Magnetization steps of spins 1/2 on a ring of 17 with second-neighbour bonds

All 17 sites have spin s = 1/2. H = Σ J Sᵢ·Sⱼ over 34 bonds:
J = 2 on the path 1–2–…–17, 1–17
J = 1 on 1–3, 1–16, 2–4, 2–17, 3–5, 4–6, 5–7, 6–8, 7–9, 8–10, 9–11, 10–12, 11–13, 12–14, 13–15, 14–16, 15–17
Bound the lowest energy E(S) of each total spin. With M the total Sᶻ, which M are provably the ground state's in H − hM?

Bounds on E(S) are rounded outwards (lower ones down, upper ones up), and the largest ε is rounded up. Gaps, steps and percentages come from the printed numbers.

The polarized state has E(17/2) = 17×0.5 + 17×0.25 = 12.75. A magnon Σ uᵢS⁻ᵢ lowers this by ε if εuᵢ = Σⱼ J sⱼ(uᵢ − uⱼ). Here Σⱼ J sⱼ is 3 on every site, which leads to ε(ε⁸ − (51/2)ε⁷ + (1105/4)ε⁶ − 1649ε⁵ + (93959/16)ε⁴ − 12580ε³ + (493765/32)ε² − (75531/8)ε + 504577/256)² = 0. The largest ε is just under 4.479 (2-fold). Magnons are bosons whose hard cores and SᶻSᶻ repulsion (J > 0) only raise the energy, so E(17/2 − k) ≥ 12.75 − 4.479k, and ε is the saturation field.

For S = 7/2, split H − 4.5M into solvable pieces and their symmetry images, whose minima add up to a lower bound. S(A) sums the spins on the sites A. M′ is a piece's own M:
  0.5 S(1,2,3)² − 1.5M′ is least at spin 1/2: 0.5×0.75 − 1.5×(1/2) = −0.375 [17 images]
Bonds in several pieces get their full J: 2×1 = 2 on 1–2 (and bonds equivalent by symmetry). The pieces' fields total 3×1.5 = 4.5 on every site. Subtract the squares' s(s+1) terms, 19.125. The sum is −17×0.375 − 19.125 = −25.5, so at M = S, E(S) ≥ −25.5 + 4.5S.

A moment bound minimizes ⟨H⟩ requiring only ⟨O†O⟩ ≥ 0 for spin polynomials O of a given degree (at degree 3, scalars and vectors on connected sites), and that S² acts as S(S+1) in the moments used. From degree 2 it also uses two facts about a sector's lowest state: ⟨[H, Sᵢ·Sⱼ×Sₖ]⟩ = 0, and ⟨[O, [H, O]]⟩ ≥ 0 for O = Σ c Sᵢ·Sⱼ. At S = 7/2 the sizes are 8 (<0.1 s), 260 (0.6 s) and 930 (2 s) moments. Certified bounds on E(S), with the pieces retuned for each S:
S | multiplets | magnons ≥ | pieces ≥ | degree 1 ≥ | degree 2 ≥ | degree 3 ≥ | trial ≤
15/2 | 16 | 8.271 | 8.250 | −2.061 | 7.887 | 8.244 | 8.272
13/2 | 119 | 3.792 | 3.750 | −6.013 | 3.232 | 3.772 | 3.867
11/2 | 544 | −0.687 | −0.750 | −9.438 | −1.082 | −0.468 | −0.285
9/2 | 1700 | −5.166 | −5.250 | −12.336 | −4.943 | −4.375 | −4.144
7/2 | 3808 | −9.645 | −9.750 | −14.707 | −8.236 | −7.863 | −7.685
5/2 | 6188 | −14.124 | −12.750 | −16.552 | −10.683 | −10.367 | −10.195
3/2 | 7072 | −18.603 | −12.750 | −17.869 | −12.047 | −11.814 | −11.689
1/2 | 4862 | −23.082 | −12.750 | −18.659 | −12.631 | −12.552 | −12.500

Relative to the spectrum's width, about 12.75 + 12.5 = 25.25, the worst gaps to the trial energies are 42% for magnons (at S = 1/2), 10% for pieces (at S = 5/2), 41% for degree 1 (at S = 15/2), 3.2% for degree 2 (at S = 9/2) and 0.91% for degree 3 (at S = 9/2).

M = S is lowest wherever its trial energy − hS is below the lower bound − hS′ of every other spin S′. That proves these steps below saturation:
  M = 1/2 between h = 0 and −11.814 + 12.5 = 0.686
  M = 3/2 between h = −11.689 + 12.552 = 0.863 and −10.367 + 11.689 = 1.322
  M = 5/2 between h = −10.195 + 11.814 = 1.619 and −7.863 + 10.195 = 2.332
  M = 7/2 between h = −7.685 + 10.367 = 2.682 and −4.375 + 7.685 = 3.31
  M = 13/2 between h = 3.867 + 0.468 = 4.335 and 8.271 − 3.867 = 4.404
The widest of these, at 5/17 of the full M, spans 16% of the saturation field. The table leaves M = 9/2, 11/2 and 15/2 undecided.